A particle in a convex hexagon

The vertices are A(0, 0), B(5, 0), C(7, 3), D(5, 7), E(2, 6) and F(0, 4). Bound the lowest eigenvalue λ of the continuum −∇² with hard walls.

Bounds are rounded outwards (lower ones down, upper ones up), and mean energies are rounded up. Gaps and errors come from the printed bounds.

Each side has a linear function d that vanishes on it, and a point's distance from it is d/|∇d|.

side | function | length | value at (3, 3) | length/distance
AB | d₁ = y | 5 | 3 | 5/3
BC | d₂ = 2y + 15 − 3x | √13 | 12 | 13/12
CD | d₃ = 17 − 2x − y | 2√5 | 8 | 5/4
DE | d₄ = x + 16 − 3y | √10 | 10 | 1
EF | d₅ = x + 4 − y | 2√2 | 4 | 1
FA | d₆ = x | 4 | 3 | 4/3

The area is S = 36.5, the perimeter P = 23.068, and the last column adds up to Q = 7.3333. As d₁ + d₂ + 3d₅ = 27, the inradius is R ≤ 27/(1 + √13 + 3√2) ≤ 3.052. With j = 2.4048255… the first zero of J₀, the classical inequalities for convex regions give:

name | inequality | bound
Hersch | λ ≥ (π/2R)² | 0.2648
Makai | λ ≥ (πP/4S)² | 0.2463
Faber–Krahn | λ ≥ πj²/S | 0.4977
Pólya–Szegő | λ ≤ j²Q/2S | 0.5810
Pólya | λ ≤ (πP/2S)² | 0.9856

Next, |∇ψ|² = (4/49)(∂xψ + 3∂yψ)² + (9/49)(2∂xψ − ∂yψ)² + (1/49)(3∂xψ + 2∂yψ)². The longest chords in these directions are (7/3)×(1, 3) (between D and (8/3, 0)), (23/8)×(2, −1) (between F and (23/4, 9/8)) and (17/8)×(3, 2) (between A and (51/8, 17/4)). On a chord t×v, the squared derivative along v costs at least π²/t², so λ ≥ π²(36/2401 + 576/25921 + 64/14161) ≥ 0.4119.

Barta's bound is the infimum of −∇²φ/φ for a positive φ. With φ = d₁^0.8 d₂^0.4 d₃^0.8 d₄^0.8 d₅^0.1 d₆^0.9 that ratio is

0.16/d₁² + 3.12/d₂² + 0.8/d₃² + 1.6/d₄² + 0.18/d₅² + 0.09/d₆² − 1.28/(d₁d₂) + 1.28/(d₁d₃) + 3.84/(d₁d₄) + 0.16/(d₁d₅) − 2.56/(d₂d₃) + 5.76/(d₂d₄) + 0.4/(d₂d₅) + 2.16/(d₂d₆) − 1.28/(d₃d₄) + 0.16/(d₃d₅) + 2.88/(d₃d₆) − 0.64/(d₄d₅) − 1.44/(d₄d₆) − 0.18/(d₅d₆).

Exact Bernstein coefficients on 10 triangles show it to be at least 0.363. At (2.9, 3.4), where d = (3.4, 13.1, 7.8, 8.7, 3.5, 2.9), it is 0.3641. This bound is below Faber–Krahn's.

Crouzeix–Raviart elements prove λ₂ ≥ 1.21, so Temple's bound is mean − variance/(1.21 − mean). The trial states are d₁d₂d₃d₄d₅d₆ times a polynomial. The mean energy and variance below belong to the polynomial that is best for Temple, and Rayleigh's upper bound has its own.

degree | terms | mean | variance | Temple | Rayleigh | gap/Rayleigh | time
0 | 1 | 0.5743 | 0.1094 | 0.4022 | 0.5743 | 30% | 8 ms
1 | 3 | 0.5773 | 0.1066 | 0.4088 | 0.5537 | 26% | 9 ms
2 | 6 | 0.5721 | 0.0920 | 0.4278 | 0.5342 | 20% | 10 ms
4 | 15 | 0.5790 | 0.0789 | 0.4539 | 0.5269 | 14% | 20 ms
6 | 28 | 0.5742 | 0.0665 | 0.4696 | 0.5250 | 11% | 30 ms
8 | 45 | 0.5737 | 0.05895 | 0.4810 | 0.52433 | 8.3% | 50 ms

Lehmann–Goerisch with 621 quintic finite-element functions gives 0.5238086 ≤ λ ≤ 0.5238096. Measured from the latter, Temple's error at degree 8 is about 82 times Rayleigh's. At E, with 153.4°, ψ grows as r^1.17, but these polynomials as r².